Moment hierarchy for the spin-1/2 Heisenberg model on the triangular kagome lattice with the short diagonals of its dodecagons, J = (1, 1, 1, 1)

Spins 1/2 sit on the infinite triangular kagome lattice with the short diagonals of its dodecagons. Its 2D cell has nine sites (A1 to A3, B1 to B6), and B1(0,−1) is B1 shifted by (0,−1) cells. Each cell's 30 bonds form four symmetry classes:
class 1, J₁ = 1: A1–B1(0,−1), A1–B3(1,−1), A1–B4, A1–B6, A2–B1, A2–B2, A2–B4, A2–B5, A3–B2, A3–B3, A3–B5(−1,0), A3–B6 (making a connected net)
class 2, J₂ = 1: B1–B3(1,0), B1–B5, B2–B4, B2–B6, B3–B5(−1,0), B4–B6 (making triangles)
class 3, J₃ = 1: A1–A2, A1–A2(0,−1), A1–A3, A1–A3(1,−1), A2–A3, A2–A3(1,0) (short diagonals, making a connected net)
class 4, J₄ = 1: B1–B2, B1–B6(0,1), B2–B3, B3–B4(−1,1), B4–B5, B5–B6(1,0) (short diagonals, making hexagons)
H = Σ J Sᵢ·Sⱼ counts each bond once, with ħ = 1. Bound the ground-state energy per site, e.

Bounds and proved ranges are rounded outwards (lower ends down, upper ends up), and a tiny safety margin can shift even round values. Gaps and percentages come from the printed numbers.

Let c₁, c₂, c₃, c₄ be the means of ⟨S·S⟩ over each class. Then e = (4/3)c₁ + (2/3)c₂ + (2/3)c₃ + (2/3)c₄. Adding angular momenta shows 2c₁ + c₄ ≥ −3/4 on a triangle (A2, B1, B2), 3c₂ ≥ −3/4 on a triangle (B1, B5, B3(1,0)) and 3c₃ ≥ −3/4 on a triangle (A1, A2, A3). Multiplying by 2/3, 2/9 and 2/9 and summing gives e ≥ −0.8334.

Any state bounds e from above. These repeat a unit along the given cell vectors, perhaps with commuting or disjoint gates on top, so that interval arithmetic can evaluate them on the infinite lattice.
optimized unit | repeated by | e ≤
nine unentangled spins | (1,0) (0,1) | −0.4166
nine spins with 30 commuting gates exp(−iθSᶻSᶻ), one a bond, in local axes | (1,0) (0,1) | −0.5432
one 16-site and one 11-site cluster | (1,0) (1,−3) | −0.5348
one 16-site and one 11-site cluster joined by five 4-site gates | (1,0) (1,−3) | −0.5646

The matrix ⟨P†Q⟩ over any list of operators is positive semidefinite in every state. A ground state averaged over symmetries keeps its energy, so entries can be equated under translations and 12 point operations, and many vanish or coincide by spin symmetries and time reversal. Optimizing over the remaining entries, or moments, is a semidefinite program, whose dual certificate is verified in interval arithmetic. Lists are centred on A1 and B1, with 1 included, and reach is the sum of an operator's sites' distances from the centre, in bonds. For example, with A1, B4, A2 as sites 0 to 2, the matrix's real part, summed over components, includes
P \ Q | S₀ | S₁ | S₂ | iS₀×S₁ | iS₀×S₂
S₀ | 3/4 | c₁ | c₃ | −c₁ | −c₃
S₁ | c₁ | 3/4 | c₁ | c₁ | 0
S₂ | c₃ | c₁ | 3/4 | 0 | c₃
iS₀×S₁ | −c₁ | c₁ | 0 | 3/8 − (1/2)c₁ | (1/2)c₁
iS₀×S₂ | −c₃ | 0 | c₃ | (1/2)c₁ | 3/8 − (1/2)c₃

rung | operators added (how many at each centre) | moments | e ≥ | relative gap to −0.5646 | uncertified c₁, c₂, c₃, c₄ | seconds
1 | Sᵢ to reach 1 (9+7) | 12 | −1.2501 | 121% | −0.37, −0.38, −0.38, −0.38 | <0.1
2 | Sᵢ to reach 2 (27+20) | 44 | −1.2501 | 121% | −0.37, −0.38, −0.38, −0.38 | <0.1
3 | Sᵢ·Sⱼ on bonds to reach 3 (46+34) | 203 | −0.8334 | 48% | −0.19, −0.25, −0.25, −0.38 | <0.1
4 | Sᵢ×Sⱼ on bonds to reach 3 (46+34) | 504 | −0.6933 | 23% | −0.15, −0.22, −0.22, −0.31 | 0.2
5 | rank-2 SᵢSⱼ on bonds to reach 3 (46+34) | 504 | −0.6933 | 23% | −0.15, −0.22, −0.22, −0.31 | 0.2
6 | products of spins two steps apart to reach 2 (108+66) | 1314 | −0.6772 | 20% | −0.13, −0.21, −0.21, −0.32 | 1
7 | three-spin products to reach 2 (112+60) | 1314 | −0.6660 | 18% | −0.14, −0.20, −0.20, −0.31 | 2
8 | products of spins two steps apart to reach 3 (240+150); three-spin products to reach 3 (288+180) | 4481 | −0.6498 | 15% | −0.15, −0.20, −0.19, −0.29 | 30
Rank 2 is the symmetric traceless part of the tensor product, and pairs two steps apart get all three products. Three-spin products live on connected triples, as Sᵢ(Sⱼ·Sₖ) and Sᵢ·(Sⱼ×Sₖ). The levels of a six-arm star require 2c₁ + 2c₂ + 2c₄ ≥ −2, but rungs 1 and 2 have −2.26 and −2.26. Rung 3 has −1.64.

Starting from rung 7's −0.6660, each group of operators is either dropped or extended by one shell, and the extensions' gains were used to choose rung 8:
operators | e ≥ if dropped | next reach (how many) | moments | e ≥ if extended
Sᵢ | −0.6792 | 3 (61+42) | 1990 | −0.6642
Sᵢ·Sⱼ on bonds | −0.6668 | 4 (66+49) | 1555 | −0.6657
Sᵢ×Sⱼ on bonds | −0.6792 | 4 (66+49) | 1796 | −0.6652
rank-2 SᵢSⱼ on bonds | −0.6660 | 4 (66+49) | 2037 | −0.6660
products of spins two steps apart | −0.6795 | 3 (240+150) | 2721 | −0.6621
three-spin products | −0.6772 | 3 (288+180) | 3074 | −0.6545
Dropping products of spins two steps apart costs most, 0.0135 or 13% of that rung's gap. Of the extensions that were run, that of three-spin products gains most, 0.0115 or 11% of that rung's gap. Adding Sᵢ·Sⱼ on bonds gained 0.4167 at first, but only 0.0008 of that is lost by dropping them now.

Rung 8 raises the −0.8334 worked out above to −0.6498, with a separate certificate that isn't printed. So −0.6498 ≤ e ≤ −0.5646, which is 0.1480 to 0.2332 below the unentangled state's −0.4166. Minimizing and maximizing a mean under rung 7 and e ≤ −0.5646 bounds it too.
symmetry-averaged mean | rung 8, uncertified | best trial state | proved range
c₁ | −0.147 | −0.166 | −0.251 to 0.002
c₂ | −0.199 | −0.186 | −0.251 to 0.002
c₃ | −0.192 | −0.148 | not run
c₄ | −0.289 | −0.180 | −0.460 to −0.034
S·S on A1–B2 (2 steps) | 0.165 | not run | ≥ −0.102
S·S on A1–B5 (2 steps) | 0.145 | not run | ≥ −0.130
S·S on A1–B1(−1,0) (3 steps) | −0.082 | not run | −0.302 to 0.235
S·S on A1–B3(0,−1) (3 steps) | −0.126 | not run | not run
S·S on A1–B4(1,0) (4 steps) | 0.013 | not run | not run

At other values of J₄, rung 7 and a state with commuting gates, its repeating unit and angles chosen afresh for each row, give these bounds, beside the rung's uncertified means:
J₄ | e ≥ | e ≤ | relative gap | c₁ | c₂ | c₃ | c₄ | S·S on A1–B2
0.25 | −0.5557 | −0.4706 | 18% | −0.20 | −0.24 | −0.17 | −0.12 | 0.22
0.5 | −0.5819 | −0.4912 | 18% | −0.18 | −0.23 | −0.18 | −0.19 | 0.20
0.75 | −0.6190 | −0.5156 | 20% | −0.17 | −0.22 | −0.19 | −0.25 | 0.19
1.25 | −0.7205 | −0.5737 | 26% | −0.12 | −0.19 | −0.21 | −0.35 | 0.15
1.5 | −0.7806 | −0.6169 | 27% | −0.11 | −0.18 | −0.22 | −0.37 | 0.13
2 | −0.9113 | −0.7338 | 24% | −0.08 | −0.16 | −0.23 | −0.41 | 0.11